Temple's inequality by Wick ordering in three dimensions

(a) A particle in three dimensions has H = −∇² + V with V = x⁴/2 + x²y²/4 + 2x²z² + y⁴/2 + z⁴ + z² (ħ²/2m = 1). E₀ is its lowest energy. Enclose E₀ from the mean and variance of H in a Gaussian.
(b) As in (a), with V = x⁴/2 + x²y²/4 + 2x²z² + y⁴/2 + z⁴ + y² + z².
(c) As in (a), with V = x⁴/2 + x²y²/4 + 2x²z² + y⁴/2 + z⁴ + 4y² + z².

Bounds are rounded outwards (lower ones down, upper ones up), and energy variances are rounded up. Gaps and percentages come from the rounded numbers as printed.

(a) The ground state is unchanged by every reversal of coordinates that keeps V; let E₁ be the next such level. With V₀ = 16x²/9 + 16y²/9 + 25z²/9,
  V − V₀ = (1/2)(x² + y²/4 + z² − 16/9)² + (15/32)(y² − 4z²/15 − 64/45)² + (7/15)(z² − 8/21)² + x²z² − 1472/567
V₀'s first such excited state is the one that grows as x² times its Gaussian, at 4/3 + 4/3 + 5/3 + 8/3 + 8/3 = 29/3, so E₁ ≥ 29/3 − 1472/567 > 7 = ρ. If E₁ ≥ ρ, then (H − E₀)(H − ρ) ≥ 0, so a state of mean energy η < ρ and variance σ² gives Temple's bounds η − σ²/(ρ − η) ≤ E₀ ≤ η.

If a Gaussian φ² gives x the variance α, the Wick powers :x²: = x² − α, :x³: = x³ − 3αx and :x⁴: = x⁴ − 6αx² + 3α² are orthogonal, with ⟨(:xⁿ:)²⟩ = n!αⁿ. Mixed powers are their products. In them, the constant term of Hφ/φ is η and the rest gives σ².

Take φ = e^(−x² − y²/2 − z²), with variances (1/4, 1/2, 1/4). Then
  Hφ/φ = x⁴/2 + x²y²/4 + 2x²z² + y⁴/2 + z⁴ − 4x² − y² − 3z² + 5
    = (1/2):x⁴: + (1/4):x²y²: + 2:x²z²: + (1/2):y⁴: + :z⁴: − (21/8):x²: + (9/16):y²: − :z²: + 57/16
  σ² = (1/2)²(3/32) + (1/4)²(1/16) + 2²(1/64) + (1/2)²(3/2) + (3/32) + (21/8)²(1/8) + (9/16)²(1/2) + (1/8) ≤ 1.71
with 50% of that from :x²:. So η = 57/16 and E₀ ≥ 57/16 − 1.71/(7 − 57/16) = 67431/22000 > 3.065.

Take φ = e^(−2x²/3 − 2y²/3 − z²), with variances (3/8, 3/8, 1/4). Then
  Hφ/φ = x⁴/2 + x²y²/4 + 2x²z² + y⁴/2 + z⁴ − 16x²/9 − 16y²/9 − 3z² + 14/3
    = (1/2):x⁴: + (1/4):x²y²: + 2:x²z²: + (1/2):y⁴: + :z⁴: − (17/288):x²: − (161/288):y²: − (3/4):z²: + 2623/768
  σ² = (1/2)²(243/512) + (1/4)²(81/1024) + 2²(9/256) + (1/2)²(243/512) + (3/32) + (17/288)²(9/32) + (161/288)²(9/32) + (3/4)²(1/8) ≤ 0.636
with 22% of that from :x²z²:. So η = 2623/768 and E₀ ≥ 2623/768 − 0.636/(7 − 2623/768) > 3.237.

So 3.237 ≤ E₀ ≤ 3.416, a gap of 5.3% of the zero-point energy. Numerically (uncertified) E₀ ≈ 3.3530. On the same scale the lower bounds 3.065 and 3.237 miss it by 8.6% and 3.5%, and the upper bounds 3.563 and 3.416 by 6.3% and 1.9%.

(b) With V₀ = 9x²/4 + 9y²/4 + 4z²,
  V − V₀ = (1/2)(x² + y²/4 + z² − 9/4)² + (15/32)(y² − 4z²/15 − 11/15)² + (7/15)(z² − 1)² + x²z² − 13/4
V₀'s first such excited state is the one that grows as x² times its Gaussian, at 3/2 + 3/2 + 2 + 3 + 3 = 11, so E₁ ≥ 11 − 13/4 = 31/4 = ρ.

Take φ = e^(−x² − y² − z²), with variances (1/4, 1/4, 1/4). Then
  Hφ/φ = x⁴/2 + x²y²/4 + 2x²z² + y⁴/2 + z⁴ − 4x² − 3y² − 3z² + 6
    = (1/2):x⁴: + (1/4):x²y²: + 2:x²z²: + (1/2):y⁴: + :z⁴: − (43/16):x²: − (35/16):y²: − :z²: + 257/64
  σ² = (1/2)²(3/32) + (1/4)²(1/64) + 2²(1/64) + (1/2)²(3/32) + (3/32) + (43/16)²(1/8) + (35/16)²(1/8) + (1/8) ≤ 1.84
with 49% of that from :x²:. So η = 257/64 and E₀ ≥ 257/64 − 1.84/(31/4 − 257/64) > 3.522.

Take φ = e^(−3x²/4 − 3y²/4 − z²), with variances (1/3, 1/3, 1/4). Then
  Hφ/φ = x⁴/2 + x²y²/4 + 2x²z² + y⁴/2 + z⁴ − 9x²/4 − 5y²/4 − 3z² + 5
    = (1/2):x⁴: + (1/4):x²y²: + 2:x²z²: + (1/2):y⁴: + :z⁴: − (2/3):x²: − (1/6):y²: − (5/6):z²: + 547/144
  σ² = (1/2)²(8/27) + (1/4)²(4/81) + 2²(1/36) + (1/2)²(8/27) + (3/32) + (2/3)²(2/9) + (1/6)²(2/9) + (5/6)²(1/8) ≤ 0.548
with 20% of that from :x²z²:. So η = 547/144 and E₀ ≥ 547/144 − 0.548/(31/4 − 547/144) > 3.659.

So 3.659 ≤ E₀ ≤ 3.799, a gap of 3.7% of the zero-point energy. Numerically (uncertified) E₀ ≈ 3.7439. On the same scale the lower bounds 3.522 and 3.659 miss it by 5.9% and 2.3%, and the upper bounds 4.016 and 3.799 by 7.3% and 1.5%.

(c) With V₀ = 9x²/4 + 4y² + 4z²,
  V − V₀ = (1/2)(x² + y²/4 + z² − 9/4)² + (15/32)(y² − 4z²/15 + 3/5)² + (7/15)(z² − 9/14)² + x²z² − 81/28
V₀'s first such excited state is the one that grows as x² times its Gaussian, at 3/2 + 2 + 2 + 3 + 3 = 23/2, so E₁ ≥ 23/2 − 81/28 > 43/5 = ρ.

Take φ = e^(−x² − y² − z²), with variances (1/4, 1/4, 1/4). Then
  Hφ/φ = x⁴/2 + x²y²/4 + 2x²z² + y⁴/2 + z⁴ − 4x² − 3z² + 6
    = (1/2):x⁴: + (1/4):x²y²: + 2:x²z²: + (1/2):y⁴: + :z⁴: − (43/16):x²: + (13/16):y²: − :z²: + 305/64
  σ² = (1/2)²(3/32) + (1/4)²(1/64) + 2²(1/64) + (1/2)²(3/32) + (3/32) + (43/16)²(1/8) + (13/16)²(1/8) + (1/8) ≤ 1.32
with 68% of that from :x²:. So η = 305/64 and E₀ ≥ 305/64 − 1.32/(43/5 − 305/64) > 4.421.

Take φ = e^(−2x²/3 − 7y²/6 − z²), with variances (3/8, 3/14, 1/4). Then
  Hφ/φ = x⁴/2 + x²y²/4 + 2x²z² + y⁴/2 + z⁴ − 16x²/9 − 13y²/9 − 3z² + 17/3
    = (1/2):x⁴: + (1/4):x²y²: + 2:x²z²: + (1/2):y⁴: + :z⁴: − (25/252):x²: − (1427/2016):y²: − (3/4):z²: + 86843/18816
  σ² = (1/2)²(243/512) + (1/4)²(81/3136) + 2²(9/256) + (1/2)²(243/4802) + (3/32) + (25/252)²(9/32) + (1427/2016)²(9/98) + (3/4)²(1/8) ≤ 0.487
with 29% of that from :x²z²:. So η = 86843/18816 and E₀ ≥ 86843/18816 − 0.487/(43/5 − 86843/18816) > 4.493.

So 4.493 ≤ E₀ ≤ 4.616, a gap of 2.7% of the zero-point energy. Numerically (uncertified) E₀ ≈ 4.5758. On the same scale the lower bounds 4.421 and 4.493 miss it by 3.4% and 1.8%, and the upper bounds 4.766 and 4.616 by 4.2% and 0.88%.